Checking a proposed bound for an Ising model with transverse fields on some sites on a graph of six sites and seven bonds

Each site has a spin ½ with Pauli matrices X, Y, Z, and a string is a product of these. A bound on the lowest eigenvalue E₀ is claimed by adding the numbered lines. Is the proof sound, and is the claim true?
  (a) H = 2Z₁Z₂ − 3Z₂Z₃ + Z₂Z₄ + 2Z₃Z₄ + 2Z₃Z₅ + Z₄Z₅ − 3Z₄Z₆ − 4X₄
    (1) 2Z₃Z₄ + 2Z₃Z₅ + Z₄Z₅ ≥ −3, as the strings commute, and their product keeps the three terms from all being negative
    (2) 2Z₁Z₂ ≥ −2
    (3) −3Z₂Z₃ ≥ −3
    (4) −4X₄ + Z₂Z₄ − 3Z₄Z₆ ≥ −√26, as these anticommute
    Claim: E₀ ≥ −8 − √26
  (b) H = Z₁Z₂ + Z₂Z₃ + Z₂Z₄ + Z₃Z₄ + Z₃Z₅ + Z₄Z₅ + Z₄Z₆ − X₂ − 2X₃
    (1) Z₂Z₃ + Z₂Z₄ + Z₃Z₄ ≥ −1, as one term is frustrated
    (2) −X₂ ≥ −1
    (3) −2X₃ + Z₃Z₅ ≥ −√5, as these anticommute
    (4) Z₄Z₅ ≥ −1
    (5) Z₄Z₆ ≥ −1
    Claim: E₀ ≥ −4 − √5
  (c) H = −Z₁Z₂ − Z₂Z₃ − 2Z₂Z₄ − 3Z₃Z₄ − 2Z₃Z₅ − 3Z₄Z₅ − 2Z₄Z₆ − 4X₄
    (1) −3Z₃Z₄ − 2Z₃Z₅ − 3Z₄Z₅ ≥ −4, as one term is frustrated
    (2) −Z₁Z₂ ≥ −1
    (3) −Z₂Z₃ ≥ −1
    (4) −4X₄ − 2Z₂Z₄ ≥ −2√5, as these anticommute
    (5) −2Z₄Z₆ ≥ −2
    Claim: E₀ ≥ −8 − 2√5
  (d) H = 2Z₁Z₂ + 2Z₂Z₃ + 2Z₂Z₄ + 2Z₃Z₄ + 4Z₃Z₅ + 2Z₄Z₅ + 4Z₄Z₆ − 4X₁ − 3X₂ − 4X₃
    (1) 2Z₃Z₄ + 4Z₃Z₅ + 2Z₄Z₅ ≥ −4, as one term is frustrated
    (2) −4X₁ + 2Z₁Z₂ ≥ −2√5, as these anticommute
    (3) −3X₂ + 2Z₂Z₄ ≥ −√13, as these anticommute
    (4) −4X₃ + 2Z₂Z₃ ≥ −2√5, as these anticommute
    (5) 4Z₄Z₆ ≥ −4
    Claim: E₀ ≥ −8 − 4√5 − √13

Proved bounds are rounded outwards (lower ones down, upper ones up). Percentages come from the rounded numbers as printed.

(a) Line by line:
(1) (Z₃Z₄)(Z₃Z₅) = Z₄Z₅, so when the first two terms are negative the third is positive. The cheapest term to give up leaves −3.
(2) (2Z₁Z₂)² = 4, so the minimum is −2.
(3) (−3Z₂Z₃)² = 9, so the minimum is −3.
(4) Z₂Z₄ and Z₄Z₆ commute, and leave the cross term 2(Z₂Z₄)(−3Z₄Z₆) = −6Z₂Z₆. The square is 26 − 6Z₂Z₆, so the minimum is −4√2, not −√26.
The left sides add up to H. With line (4) corrected, the argument proves only E₀ ≥ −3 − 2 − 3 − 4√2 = −8 − 4√2 ≥ −13.6569, against the claimed −8 − √26 ≈ −13.0990.

For an upper bound, take these blocks side by side (unnormalized, with Z = 1 on ↑):
  |↑↓↓⟩ on sites 1, 2 and 3, with ⟨Z₂⟩ = ⟨Z₃⟩ = ⟨Z₁Z₂⟩ = −1, ⟨Z₂Z₃⟩ = 1
  3|↑↑↑⟩ + |↓↑↑⟩ on sites 4, 5 and 6, with ⟨X₄⟩ = 3/5, ⟨Z₄⟩ = ⟨Z₄Z₅⟩ = ⟨Z₄Z₆⟩ = 4/5, ⟨Z₅⟩ = 1
A term's mean is the product of its parts' means in the blocks. This gives ⟨H⟩ = 2·(−1) − 3 + (−1)·(4/5) + 2·(−1)·(4/5) + 2·(−1) + 4/5 − 3·(4/5) − 4·(3/5) = −67/5 = −13.4. That is below the claimed bound, so the claim is false.

Hence −13.6569 ≤ E₀ ≤ −13.4, a gap of 1.9% of the trial energy's depth below the spectrum's mean (at 0). Numerically (uncertified) E₀ ≈ −13.4031, so the lower bound has 99% of the slack.

(b) Line by line:
(1) (Z₂Z₃)(Z₂Z₄) = Z₃Z₄, so when the first two terms are negative the third is positive. The cheapest term to give up leaves −1.
(2) (−X₂)² = 1, so the minimum is −1.
(3) (−2X₃ + Z₃Z₅)² = 5, so the minimum is −√5.
(4) (Z₄Z₅)² = 1, so the minimum is −1.
(5) (Z₄Z₆)² = 1, so the minimum is −1.
The left sides add up to H − (Z₁Z₂), not to H. With the missing term bounded by its size, the argument proves only E₀ ≥ −1 − 1 − √5 − 1 − 1 − 1 = −5 − √5 ≥ −7.2361, against the claimed −4 − √5 ≈ −6.2361.

For an upper bound, take these blocks side by side:
  |↑↑↑⟩ + |↑↑↓⟩ + 5|↑↓↑⟩ + 3|↑↓↓⟩ on sites 1, 2 and 3, with ⟨X₂⟩ = ⟨Z₃⟩ = 4/9, ⟨Z₂⟩ = ⟨Z₁Z₂⟩ = −8/9, ⟨X₃⟩ = 8/9, ⟨Z₂Z₃⟩ = −4/9
  |↑↓↓⟩ on sites 4, 5 and 6, with ⟨Z₄⟩ = 1, ⟨Z₅⟩ = ⟨Z₄Z₅⟩ = ⟨Z₄Z₆⟩ = −1
This gives ⟨H⟩ = −8/9 − 4/9 − 8/9 + 4/9 + (4/9)·(−1) − 1 − 1 − 4/9 − 2·(8/9) = −58/9 ≤ −6.4444. That is below the claimed bound, so the claim is false.

Hence −7.2361 ≤ E₀ ≤ −6.4444, a gap of 12% of the trial energy's depth below the spectrum's mean (at 0). Numerically E₀ ≈ −6.4495, so the lower bound has over 99% of the slack.

(c) Line by line:
(1) (−Z₃Z₄)(−Z₃Z₅) = Z₄Z₅, so when the first two terms are negative the third is negative too. The least value is −8, not −4.
(2) (−Z₁Z₂)² = 1, so the minimum is −1.
(3) (−Z₂Z₃)² = 1, so the minimum is −1.
(4) (−4X₄ − 2Z₂Z₄)² = 20, so the minimum is −2√5.
(5) (−2Z₄Z₆)² = 4, so the minimum is −2.
The left sides add up to H. With line (1) corrected, the argument proves only E₀ ≥ −8 − 1 − 1 − 2√5 − 2 = −12 − 2√5 ≥ −16.4722, against the claimed −8 − 2√5 ≈ −12.4721.

For an upper bound, take these blocks side by side:
  |↑↑⟩ on sites 1 and 2, with ⟨Z₂⟩ = ⟨Z₁Z₂⟩ = 1
  5|↑↑↑⟩ + |↑↓↑⟩ on sites 3, 4 and 5, with ⟨Z₃⟩ = ⟨Z₃Z₅⟩ = 1, ⟨X₄⟩ = 5/13, ⟨Z₄⟩ = ⟨Z₃Z₄⟩ = ⟨Z₄Z₅⟩ = 12/13
  |↑⟩ on site 6, with ⟨Z₆⟩ = 1
This gives ⟨H⟩ = −1 − 1 − 2·(12/13) − 3·(12/13) − 2 − 3·(12/13) − 2·(12/13) − 4·(5/13) = −192/13 ≤ −14.7692. That is below the claimed bound, so the claim is false.

Hence −16.4722 ≤ E₀ ≤ −14.7692, a gap of 12% of the trial energy's depth below the spectrum's mean (at 0). Numerically E₀ ≈ −14.7703, so the lower bound has over 99% of the slack.

(d) Line by line:
(1) (Z₃Z₄)(Z₃Z₅) = Z₄Z₅, so when the first two terms are negative the third is positive. The cheapest term to give up leaves −4.
(2) (−4X₁ + 2Z₁Z₂)² = 20, so the minimum is −2√5.
(3) (−3X₂ + 2Z₂Z₄)² = 13, so the minimum is −√13.
(4) (−4X₃ + 2Z₂Z₃)² = 20, so the minimum is −2√5.
(5) (4Z₄Z₆)² = 16, so the minimum is −4.
The left sides add up to H. So the proof is sound, and E₀ ≥ −8 − 4√5 − √13 ≥ −20.5499.

For an upper bound, take these blocks side by side:
  2|↑↑⟩ + |↑↓⟩ + 3|↓↑⟩ + |↓↓⟩ on sites 1 and 2, with ⟨X₁⟩ = 14/15, ⟨X₂⟩ = 2/3, ⟨Z₂⟩ = 11/15, ⟨Z₁Z₂⟩ = −1/3
  |↑↑⟩ + 2|↓↑⟩ on sites 3 and 5, with ⟨X₃⟩ = 4/5, ⟨Z₃⟩ = ⟨Z₃Z₅⟩ = −3/5, ⟨Z₅⟩ = 1
  |↓↑⟩ on sites 4 and 6, with ⟨Z₄⟩ = ⟨Z₄Z₆⟩ = −1
This gives ⟨H⟩ = 2·(−1/3) + 2·(11/15)·(−3/5) + 2·(11/15)·(−1) + 2·(−3/5)·(−1) + 4·(−3/5) + 2·(−1) + 4·(−1) − 4·(14/15) − 3·(2/3) − 4·(4/5) = −1436/75 ≤ −19.1466.

Hence −20.5499 ≤ E₀ ≤ −19.1466, a gap of 7.3% of the trial energy's depth below the spectrum's mean (at 0). Numerically E₀ ≈ −19.2310, so the lower bound has 94% of the slack.